Keeping one direction of a positive remainder for a Coulomb-plus-quadratic potential in three dimensions

(a) A particle in three dimensions has H = −∇² + V with V = 2r² − 10/r (ħ²/2m = 1). E₀ is its lowest energy. Compare V with a solvable potential, then improve that bound by the Cauchy–Schwarz inequality.
(b) E₀ is its lowest energy with angular momentum ℓ = 2. The rest is as in (a).
(c) E₀ is its lowest energy with angular momentum ℓ = 3. The rest is as in (a).

Bounds are rounded outwards (lower ones down, upper ones up). Percentages come from the rounded numbers as printed.

(a) The ground state has no node, so work among radial states. Here ∇²ψ = ψ″ + 2ψ′/r, with weight r².

With the Coulomb potential V₀ = −10/r, H₀ has levels eₙ = −25/(n + 1)². It has φ = e^(−5r) at energy e₀ = −25 and a gap Δ = 75/4 above it. The remainder P = V − V₀ is nonnegative,
  V − V₀ = 2r² ≥ 0
and dropping it gives E₀ ≥ −25.

Keep instead P ≥ |Pφ⟩⟨Pφ|/⟨P⟩ and H₀ ≥ e₀ + Δ(1 − |φ⟩⟨φ|). Their sum exceeds e₀ by at least the lower eigenvalue δ of a 2 × 2 matrix on the span of φ and Pφ, with trace Δ + ⟨P²⟩/⟨P⟩ and determinant Δ⟨P⟩. Averaging over the normalized φ², ⟨rⁿ⁺¹⟩/⟨rⁿ⟩ = (n + 3)/10, so ⟨r²⟩ = 3/25 and ⟨r⁴⟩ = 9/250. Then
  ⟨P⟩ = ⟨2r²⟩ = 6/25
  ⟨P²⟩ = ⟨4r⁴⟩ = 18/125
  trace = 75/4 + (18/125)/(6/25) = 387/20 and determinant = 9/2
so E₀ ≥ −25 + δ = −25 + 387/40 − √((387/40)² − 9/2) > −24.76458. From above, φ itself gives E₀ ≤ −25 + 6/25 = −619/25 = −24.76.

Take ψ = (1 − 9r/20)φ with φ = e^(−9r/2), so that ψ′/φ = 81r/40 − 99/20. Averaging over the normalized φ², ⟨rⁿ⁺¹⟩/⟨rⁿ⟩ = (n + 3)/9, so ⟨1/r⟩ = 9/2, ⟨r⟩ = 1/3, ⟨r²⟩ = 4/27, ⟨r³⟩ = 20/243 and ⟨r⁴⟩ = 40/729. Then
  norm = ⟨81r²/400 − 9r/10 + 1⟩ = 3/100 − 3/10 + 1 = 73/100
  kinetic = ⟨6561r²/1600 − 8019r/400 + 9801/400⟩ = 243/400 − 2673/400 + 9801/400 = 7371/400
  potential = ⟨81r⁴/200 − 9r³/5 + 2r² − 81r/40 + 9 − 10/r⟩ = 1/45 − 4/27 + 8/27 − 27/40 + 9 − 45 = −7885/216
and E₀ ≤ (7371/400 − 7885/216)/(73/100) < −24.76319.

So −24.76458 ≤ E₀ ≤ −24.76319, a gap of 0.0055% of the kinetic energy (25.5). Numerically (uncertified) E₀ ≈ −24.763878. On the same scale the lower bounds −25.00000 and −24.76458 miss it by 0.93% and 0.0028%, and the upper bounds −24.76000 and −24.76319 by 0.015% and 0.0027%. The projection recovers 99.7% of what dropping P lost.

(b) Writing ψ = r²Yf(r), with Y a spherical harmonic, makes f a radial function in 7 dimensions, with ∇²f = f″ + 6f′/r and weight r⁶.

With the Coulomb potential V₀ = −18/r, H₀ has levels eₙ = −81/(n + 3)². It has φ = e^(−3r) at energy e₀ = −9 and a gap Δ = 63/16 above it. The remainder P = V − V₀ − 75/8 is nonnegative,
  r(V − V₀ − 75/8) = 2r³ − 75r/8 + 8 = (r − 5/4)²(2r + 5) + 3/16 ≥ 0
and dropping it gives E₀ ≥ −9 + 75/8 = 3/8.

Averaging over the normalized φ², ⟨rⁿ⁺¹⟩/⟨rⁿ⟩ = (n + 7)/6, so ⟨1/r²⟩ = 6/5, ⟨1/r⟩ = 1, ⟨r⟩ = 7/6, ⟨r²⟩ = 14/9 and ⟨r⁴⟩ = 35/9. Then
  ⟨P⟩ = ⟨2r² − 75/8 + 8/r⟩ = 28/9 − 75/8 + 8 = 125/72
  ⟨P²⟩ = ⟨4r⁴ − 75r²/2 + 32r + 5625/64 − 150/r + 64/r²⟩ = 140/9 − 175/3 + 112/3 + 5625/64 − 150 + 384/5 = 26629/2880
  trace = 63/16 + (26629/2880)/(125/72) = 92633/10000 and determinant = 875/128
so E₀ ≥ 3/8 + δ = 3/8 + 92633/20000 − √((92633/20000)² − 875/128) > 1.18. From above, φ itself gives E₀ ≤ 3/8 + 125/72 = 19/9 < 2.12.

So 1.18 ≤ E₀ ≤ 2.12, a gap of 12% of the kinetic energy (7.82). Numerically (uncertified) E₀ ≈ 1.808. On the same scale the lower bounds 0.37 and 1.18 miss it by 18% and 8.0%, and the upper by 4.0%. The projection recovers 56% of what dropping P lost.

(c) Writing ψ = r³Yf(r), with Y a spherical harmonic, makes f a radial function in 9 dimensions, with ∇²f = f″ + 8f′/r and weight r⁸.

With the Coulomb potential V₀ = −24/r, H₀ has levels eₙ = −144/(n + 4)². It has φ = e^(−3r) at energy e₀ = −9 and a gap Δ = 81/25 above it. The remainder P = V − V₀ − 27/2 is nonnegative,
  r(V − V₀ − 27/2) = 2r³ − 27r/2 + 14 = (r − 3/2)²(2r + 6) + 1/2 ≥ 0
and dropping it gives E₀ ≥ −9 + 27/2 = 9/2.

Averaging over the normalized φ², ⟨rⁿ⁺¹⟩/⟨rⁿ⟩ = (n + 9)/6, so ⟨1/r²⟩ = 9/14, ⟨1/r⟩ = 3/4, ⟨r⟩ = 3/2, ⟨r²⟩ = 5/2 and ⟨r⁴⟩ = 55/6. Then
  ⟨P⟩ = ⟨2r² − 27/2 + 14/r⟩ = 5 − 27/2 + 21/2 = 2
  ⟨P²⟩ = ⟨4r⁴ − 54r² + 56r + 729/4 − 378/r + 196/r²⟩ = 110/3 − 135 + 84 + 729/4 − 567/2 + 126 = 125/12
  trace = 81/25 + (125/12)/2 = 5069/600 and determinant = 162/25
so E₀ ≥ 9/2 + δ = 9/2 + 5069/1200 − √((5069/1200)² − 162/25) > 5.35. From above, φ itself gives E₀ ≤ 9/2 + 2 = 13/2 = 6.5.

The state f = e^(−a²r²/2) has ⟨rⁿ⁺²⟩/⟨rⁿ⟩ = (n + 9)/(2a²) and ⟨r⟩ = 128/(35√π·a), and kinetic energy 9a²/2. So ⟨H⟩ = 9a²/2 + 9/a² − 64a/(7√π), which has a minimum near a = 1.36, and a = 4/3 gives E₀ ≤ 8 + 81/16 − 256/(21√π) < 6.19.

So 5.35 ≤ E₀ ≤ 6.19, a gap of 10% of the kinetic energy (8.43). Numerically (uncertified) E₀ ≈ 6.114. On the same scale the lower bounds 4.50 and 5.35 miss it by 19% and 9.1%, and the upper bounds 6.50 and 6.19 by 4.6% and 0.90%. The projection recovers 53% of what dropping P lost.